Young-diagram inequalities for an SU(4) strip with three sites, one square and one pendant site per cell

For each n ∈ ℤ, the sites aₙ, bₙ and cₙ have four states (colours), P swaps two sites, and

H = Σₙ [2 [P(aₙ, bₙ) + P(aₙ, aₙ₊₁) + P(bₙ, bₙ₊₁)] + P(bₙ, cₙ)].

Bound the ground-state energy per cell, e, in exact rationals.

Bounds are rounded outwards (lower ones down, upper ones up), but values after ≈ are rounded to the nearest. The gap and percentages come from the printed bounds.

Averaged over n, let x = ⟨P(aₙ, bₙ)⟩, y = ⟨P(aₙ, aₙ₊₁)⟩, z = ⟨P(bₙ, cₙ)⟩ and u = ⟨P(bₙ, bₙ₊₁)⟩, so that e = 2x + 2y + z + 2u. A block here is two groups of sites, with one coupling inside each and one between them. The sum P(A) of all swaps in a group equals Σ(column − row) over the boxes of its Young diagram, which has at most four rows and is written by row lengths. The swaps across are P(A; B) = P(A ∪ B) − P(A) − P(B), and α⊗β → γ gives the diagrams of A, B and A ∪ B. A block's lowest level, averaged over its images under the lattice's symmetries, is a linear inequality on the means, and a linear program combines these.

Single bonds give x ≥ −1, y ≥ −1, z ≥ −1 and u ≥ −1, so e ≥ −2 − 2 − 1 − 2 = −7. Such blocks of three or four gain nothing in x, y, z and u alone.

Blocks of five sites:
- P(b₁, a₂, c₂, b₃; b₂) is least for [211]⊗[1] → [2111], at −5 + 2 = −3, so x + z + 2u ≥ −3 (the last optimum had −4).
Then e = x + (x + z + 2u) + 2y ≥ −1 − 3 − 2 = −6. An optimal point is x = −1, y = −1, z = −1, u = −1/2. Such blocks of six gain nothing in x, y, z and u alone.

Bring in the uncoupled p = ⟨P(aₙ, bₙ₊₁) + P(bₙ, aₙ₊₁)⟩/2, which must cancel in the end:
- 2P(b₁, a₂; a₁) − P(b₁, a₂) is least for [11]⊗[1] → [111], at 2(−3 + 1) − (−1) = −3, tied with [2]⊗[1] → [21], so 2x + 2y − p ≥ −3.
- P(b₁, a₂, c₂, a₃, b₃; b₂) is least for [221]⊗[1] → [2211], at −5 + 2 = −3, tied with [311]⊗[1] → [3111], so x + z + 2u + p ≥ −3.
Then e = (1/2)(2x + 2y − p) + (1/2)(x + z + 2u) + (1/2)(x + z + 2u + p) + y ≥ −3/2 − 3/2 − 3/2 − 1 = −11/2 = −5.5. An optimal point is x = −1/2, y = −1, z = −1, u = −3/4, p = 0.

Bring in the uncoupled q = ⟨P(bₙ, cₙ₊₁) + P(cₙ, bₙ₊₁)⟩/2 and r = ⟨P(aₙ, aₙ₊₂)⟩, which must cancel in the end:
- 2P(b₁, a₂, a₃; a₁, b₂) − P(a₁, b₂) is least for [111]⊗[2] → [2111], at 2(−5 + 3 − 1) − 1 = −7, tied with [21]⊗[11] → [2111] and [21]⊗[2] → [221], so 4x + 2y + 2u + p + 2r ≥ −7.
- 3P(a₁, b₂, a₃; a₂) − P(a₁, b₂, a₃) is least for [111]⊗[1] → [1111], at 3(−6 + 3) − (−3) = −6, tied with [21]⊗[1] → [211] and [3]⊗[1] → [31], so 3x + 6y − 2p − r ≥ −6.
- P(b₁, c₁, a₂, c₂, b₃; b₂) is least for [221]⊗[1] → [2211], at −5 + 2 = −3, tied with [311]⊗[1] → [3111], so x + z + 2u + q ≥ −3.
- 2P(a₁, a₃; a₂) − P(a₁, a₃) is least for [11]⊗[1] → [111], at 2(−3 + 1) − (−1) = −3, tied with [2]⊗[1] → [21], so 4y − r ≥ −3.
- 2P(c₁, b₂; b₁) − P(c₁, b₂) is least for [11]⊗[1] → [111], at 2(−3 + 1) − (−1) = −3, tied with [2]⊗[1] → [21], so 2z + 2u − q ≥ −3.
Then e = (8/55)(4x + 2y + 2u + p + 2r) + (3/11)(3x + 6y − 2p − r) + (2/5)(x + z + 2u + p) + (1/5)(x + z + 2u + q) + (1/55)(4y − r) + (1/5)(2z + 2u − q) + (6/55)u ≥ −56/55 − 18/11 − 6/5 − 3/5 − 3/55 − 3/5 − 6/55 = −287/55 ≈ −5.2182. An optimal point is x = −23/55, y = −51/55, z = −29/55, u = −1, p = −3/55, q = −3/55, r = −39/55.

All two-group blocks of up to six among seven consecutive sites (ordered a₁, b₁, c₁, a₂, …), with 15 unknowns, give e ≥ −67/13 ≈ −5.1538 from 11 inequalities, a separate certificate that is not printed. The uncoupled p, q and r were picked with hindsight, by trying subsets of the means in this program's certificate.

From above, take products of antisymmetrized blocks. A swap is −1 inside one, and between blocks its mean is the chance of equal colours. Periods of 1, 2, 3 and 4 cells were searched.
- Single sites, repeated every two cells: give colour 1 to a₁, c₁, b₂ and colour 2 to b₁, a₂, c₂. Then x = 0, y = 0, z = 0 and u = 0, so e ≤ 0.
- Pairs, repeated every two cells: antisymmetrize a₁b₁ in colours {1, 2} and a₂b₂ in colours {3, 4}; give colour 1 to c₂ and colour 3 to c₁. Then x = −1, y = 0, z = 0 and u = 0, so e ≤ −2.
- Up to four sites, repeated every two cells: antisymmetrize a₁b₁a₂b₂ in a singlet; give colour 1 to c₁, c₂. Then x = −1, y = (−1 + 1/4)/2 = −3/8, z = 1/4 and u = (−1 + 1/4)/2 = −3/8, so e ≤ −13/4 = −3.25.

Numerically, weighted clusters of 8 sites certify e ≥ −4.668 (1 s for the best cluster tried), and a matrix-product state of bond dimension 32 certifies e ≤ −3.878 (12 s). The gap between the rational bounds −67/13 (from all two-group blocks) and −13/4 is 1.90, about 34% of the best upper bound's depth below the infinite-temperature energy of 1.75.

The matrix-product state has x = −0.817, y = −0.532, z = −0.216, u = −0.482, p = −0.181, q = 0.294 and r = 0.203 (uncertified).

With coupling J on the x, y and u bonds, e = Jx + Jy + z + Ju. Leaving out the uncoupled pairs, the inequalities above give:

J | optimal x, y, z, u | e ≥
0 to 2 | −1, −1, −1, −1/2 | −1 − (5/2)J
2 to 4 | −1, −1, 0, −1 | −3J